Keeping one direction of a positive remainder for a well between two plateaus

(a) A particle on the line has H = −d²/dx² + V with V = 2 tanh⁴x + 4 tanh²x − 4 tanh x (ħ²/2m = 1). E₀ is its lowest energy. Compare V with a solvable potential, then improve that bound by the Cauchy–Schwarz inequality.
(b) As in (a), with V = 9 tanh⁴x + 4 tanh²x − 4 tanh x.

Bounds are rounded outwards (lower ones down, upper ones up). Percentages come from the rounded numbers as printed.

(a) Put t = tanh x ∈ (−1, 1), so that t′ = 1 − t² and V = 2t⁴ + 4t² − 4t, which tends to 10 on the left and 2 on the right.

With the Rosen–Morse potential V₀ = 6t² − 4t, H₀ has levels eₙ = 6 − (2 − n)² − 4/(2 − n)² while 2 − n > √2, and a continuum from 2. It has φ = e^x·sech²x at energy e₀ = 1 and a gap Δ = 1 above it. The remainder P = V − V₀ + 1/2 is nonnegative,
  V − V₀ + 1/2 = 2t⁴ − 2t² + 1/2 = 2(t² − 1/2)² ≥ 0
and dropping it gives E₀ ≥ 1 − 1/2 = 1/2.

Keep instead P ≥ |Pφ⟩⟨Pφ|/⟨P⟩ and H₀ ≥ e₀ + Δ(1 − |φ⟩⟨φ|). Their sum exceeds e₀ by at least the lower eigenvalue δ of a 2 × 2 matrix on the span of φ and Pφ, with trace Δ + ⟨P²⟩/⟨P⟩ and determinant Δ⟨P⟩. Averaging over the normalized φ², (n + 4)⟨tⁿ⁺¹⟩ = n⟨tⁿ⁻¹⟩ + 2⟨tⁿ⟩, so ⟨t²⟩ = 2/5, ⟨t⁴⟩ = 9/35, ⟨t⁶⟩ = 4/21 and ⟨t⁸⟩ = 5/33. Then
  ⟨P⟩ = ⟨2t⁴ − 2t² + 1/2⟩ = 18/35 − 4/5 + 1/2 = 3/14
  ⟨P²⟩ = ⟨4t⁸ − 8t⁶ + 6t⁴ − 2t² + 1/4⟩ = 20/33 − 32/21 + 54/35 − 4/5 + 1/4 = 347/4620
  trace = 1 + (347/4620)/(3/14) = 1337/990 and determinant = 3/14
so E₀ ≥ 1/2 + δ = 1/2 + 1337/1980 − √((1337/1980)² − 3/14) > 0.6836. From above, φ itself gives E₀ ≤ 1/2 + 3/14 = 5/7 < 0.7143.

So 0.6836 ≤ E₀ ≤ 0.7143, a gap of 2.4% of the binding energy (1.29 below the continuum at 2). Numerically (uncertified) E₀ ≈ 0.70971. On the same scale the lower bounds 0.5000 and 0.6836 miss it by 16% and 2.0%, and the upper by 0.36%. The projection recovers 88% of what dropping P lost.

(b) Put t = tanh x ∈ (−1, 1), so that t′ = 1 − t² and V = 9t⁴ + 4t² − 4t, which tends to 17 on the left and 9 on the right.

With the Rosen–Morse potential V₀ = 12t² − 4t, H₀ has levels eₙ = 12 − (3 − n)² − 4/(3 − n)² while 3 − n > √2, and a continuum from 8. It has φ = e^(2x/3) sech³x at energy e₀ = 23/9 and a gap Δ = 40/9 above it. The remainder P = V − V₀ + 16/9 is nonnegative,
  V − V₀ + 16/9 = 9t⁴ − 8t² + 16/9 = 9(t² − 4/9)² ≥ 0
and dropping it gives E₀ ≥ 23/9 − 16/9 = 7/9.

Averaging over the normalized φ², (n + 6)⟨tⁿ⁺¹⟩ = n⟨tⁿ⁻¹⟩ + (4/3)⟨tⁿ⟩, so ⟨t²⟩ = 5/27, ⟨t⁴⟩ = 163/2187, ⟨t⁶⟩ = 773/19683 and ⟨t⁸⟩ = 12689/531441. Then
  ⟨P⟩ = ⟨9t⁴ − 8t² + 16/9⟩ = 163/243 − 40/27 + 16/9 = 235/243
  ⟨P²⟩ = ⟨81t⁸ − 144t⁶ + 96t⁴ − 256t²/9 + 256/81⟩ = 12689/6561 − 12368/2187 + 5216/729 − 1280/243 + 256/81 = 8705/6561
  trace = 40/9 + (8705/6561)/(235/243) = 7381/1269 and determinant = 9400/2187
so E₀ ≥ 7/9 + δ = 7/9 + 7381/2538 − √((7381/2538)² − 9400/2187) > 1.646. From above, φ itself gives E₀ ≤ 7/9 + 235/243 = 424/243 < 1.745.

So 1.646 ≤ E₀ ≤ 1.745, a gap of 4.0% of the zero-point energy (2.48). Numerically (uncertified) E₀ ≈ 1.7069. On the same scale the lower bounds 0.777 and 1.646 miss it by 37% and 2.5%, and the upper by 1.5%. The projection recovers 93% of what dropping P lost.